Bottom of the lowest band, from local energies, in a hexagonal lattice with plane group p31m

A particle in the infinite continuum has H = −∇² + V, where

V = −1.5 C₁ − 0.8 C₂ − 0.5 C₃ + C₄
C₁ = cos x + cos y + cos(x − y)
C₂ = cos(2x − y) + cos(x − 2y) + cos(x + y)
C₃ = sin(2x − y) − sin(x − 2y) − sin(x + y)
C₄ = cos 2x + cos 2y + cos(2x − 2y)

The coordinates are the phases bᵢ·r of the cell's reciprocal basis, so ∇² = ∂x² + ∂x∂y + ∂y², with energies in units of ħ²b₁²/2m. Reciprocal vectors G = (h, j) have integer entries, and |G|² = h² + hj + j². Bound the least energy E₀, which is measured from V's mean.

Bounds are rounded outwards (lower ones down, upper ones up). Percentages come from the printed numbers.

Term by term V ≥ −(1.5×3 + 0.8×3 + 0.5×3 + 1×3) = −11.4, and subdividing the cell proves V ≥ v = −3.97. To improve on E₀ ≥ −3.97, write H = (∇ + ∇S)†·(∇ + ∇S) + ε, with S real and periodic. Here ε = V + ∇²S − |∇S|² is the local energy of exp(−S). The first term is nonnegative and annihilates exp(−S), so min ε ≤ E₀ ≤ max ε (Barta).

Build S from C₁, C₂, C₃ and C₄. Each symmetrized wave C below has −∇²C = tC, so its coefficient in ∇Cᵢ·∇Cⱼ is that in CᵢCⱼ times (tᵢ + tⱼ − t)/2.

wave | t | size at most
C₁ | 1 | 3
C₂ | 3 | 3
C₃ | 3 | 3
C₄ | 4 | 3
C₅ = cos(3x − 2y) + cos(3x − y) + cos(2x − 3y) + cos(2x + y) + cos(x − 3y) + cos(x + 2y) | 7 | 6
C₆ = sin(3x − 2y) + sin(3x − y) − sin(2x − 3y) − sin(2x + y) − sin(x − 3y) − sin(x + 2y) | 7 | 6
C₇ = cos 3x + cos 3y + cos(3x − 3y) | 9 | 3
C₈ = cos(4x − 2y) + cos(2x − 4y) + cos(2x + 2y) | 12 | 3
C₉ = sin(4x − 2y) − sin(2x − 4y) − sin(2x + 2y) | 12 | 3
C₁₀ = cos(4x − 3y) + cos(4x − y) + cos(3x − 4y) + cos(3x + y) + cos(x − 4y) + cos(x + 3y) | 13 | 6
C₁₁ = sin(4x − 3y) + sin(4x − y) − sin(3x − 4y) − sin(3x + y) − sin(x − 4y) − sin(x + 3y) | 13 | 6
C₁₂ = cos 4x + cos 4y + cos(4x − 4y) | 16 | 3

C₁² = 3/2 + C₁ + C₂ + (1/2) C₄, so |∇C₁|² = 3/2 + (1/2) C₁ − (1/2) C₂ − (1/2) C₄
C₁C₂ = C₁ + C₄ + (1/2) C₅, so ∇C₁·∇C₂ = (3/2) C₁ − (3/4) C₅
C₁C₃ = (1/2) C₆, so ∇C₁·∇C₃ = −(3/4) C₆
C₁C₄ = (1/2) C₁ + C₂ + (1/2) C₅ + (1/2) C₇, so ∇C₁·∇C₄ = C₁ + C₂ − (1/2) C₅ − C₇
C₂² = 3/2 + C₂ + C₇ + (1/2) C₈, so |∇C₂|² = 9/2 + (3/2) C₂ − (3/2) C₇ − (3/2) C₈
C₂C₃ = −C₃ + (1/2) C₉, so ∇C₂·∇C₃ = −(3/2) C₃ − (3/2) C₉
C₂C₄ = C₁ + (1/2) C₅ + (1/2) C₁₀, so ∇C₂·∇C₄ = 3 C₁ − (3/2) C₁₀
C₃² = 3/2 − C₂ + C₇ − (1/2) C₈, so |∇C₃|² = 9/2 − (3/2) C₂ − (3/2) C₇ + (3/2) C₈
C₃C₄ = −(1/2) C₆ + (1/2) C₁₁, so ∇C₃·∇C₄ = −(3/2) C₁₁
C₄² = 3/2 + C₄ + C₈ + (1/2) C₁₂, so |∇C₄|² = 6 + 2 C₄ − 2 C₈ − 2 C₁₂

For S = s₁C₁ + s₂C₂ + s₃C₃ + s₄C₄, ε has mean −1.5 s₁² − 4.5 s₂² − 4.5 s₃² − 6 s₄², and its terms include C₁ times −1.5 − s₁ − 0.5 s₁² − 3 s₁s₂ − 2 s₁s₄ − 6 s₂s₄, C₂ times −0.8 − 3 s₂ + 0.5 s₁² − 2 s₁s₄ − 1.5 s₂² + 1.5 s₃², C₃ times −0.5 − 3 s₃ + 3 s₂s₃ and C₄ times 1 − 4 s₄ + 0.5 s₁² − 2 s₄².

The coefficients −1.5, −4/15, −1/6 and 0.25 would make ∇²S cancel V. Tuned for a term-by-term estimate, S = −0.39 C₁ − 0.17 C₂ − 0.14 C₃ + 0.24 C₄ gives
ε = −0.792 − 0.95295 C₁ − 0.0407 C₂ − 0.0086 C₃ + 0.00085 C₄ + 0.00585 C₅ + 0.0819 C₆ − 0.11445 C₇ + 0.12915 C₈ + 0.0714 C₉ − 0.1224 C₁₀ − 0.1008 C₁₁ + 0.1152 C₁₂.
The waves add up to at most 6.166 in size, so E₀ ≥ −6.96, which is no better than v.

Tuned for the true minimum, S = −0.77 C₁ − 0.027 C₂ − 0.078 C₃ + 0.11 C₄ gives
ε = −0.9926085 − 0.9016 C₁ − 0.2451175 C₂ − 0.259682 C₃ + 0.83225 C₄ − 0.053515 C₅ + 0.09009 C₆ − 0.1591805 C₇ + 0.0161675 C₈ + 0.006318 C₉ − 0.00891 C₁₀ − 0.02574 C₁₁ + 0.0242 C₁₂.
At (0, 0), ε ≈ −2.667, and subdivision proves −2.684 ≤ ε ≤ 3.3 everywhere.

Since min ε is concave in S, it can be maximized numerically, and then proved by subdivision. The listed waves join S in order of their terms' sizes in the last ε above. The shortfall is measured from the upper end of −2.59848 ≤ E₀ ≤ −2.59847, which Ritz's method and a Schur complement give in 490 fully symmetric functions (the ground state is positive, so it has that symmetry).

waves in S | rounded coefficients of C₁, C₂, C₃, C₄ | E₀ ≥ | relative shortfall | time
C₁, C₂, C₃ and C₄ | −0.77, −0.028, −0.078, 0.11 | −2.6767 | 3.0% | 35 ms
+ C₆, C₇ | −0.83, −0.062, −0.087, 0.17 | −2.6406 | 1.6% | 74 ms
+ C₅, C₁₁, C₁₂ | −0.92, −0.026, −0.099, 0.18 | −2.6144 | 0.61% | 0.2 s
+ C₈, C₉, C₁₀ | −1.0, 0.05, −0.10, 0.16 | −2.6081 | 0.37% | 0.4 s

Add one wave to C₁, C₂, C₃ and C₄ and optimize again, for six of the eight others. C₅ with a rounded coefficient of −0.0051 gives E₀ ≥ −2.6428 (removing 43% of the shortfall), C₇ with −0.0074 gives −2.6475 (37%), C₁₀ with −0.0010 gives −2.6492 (35%) and C₁₂ with −0.0012 gives −2.6614 (20%). C₆ and C₁₁ each remove little or nothing.

Second-order perturbation theory gives −1.5²×(3/2)/1 − 0.8²×(3/2)/3 − 0.5²×(3/2)/3 − 1²×(3/2)/4 ≈ −4.195, which is provably too low, by about 61% of |E₀|.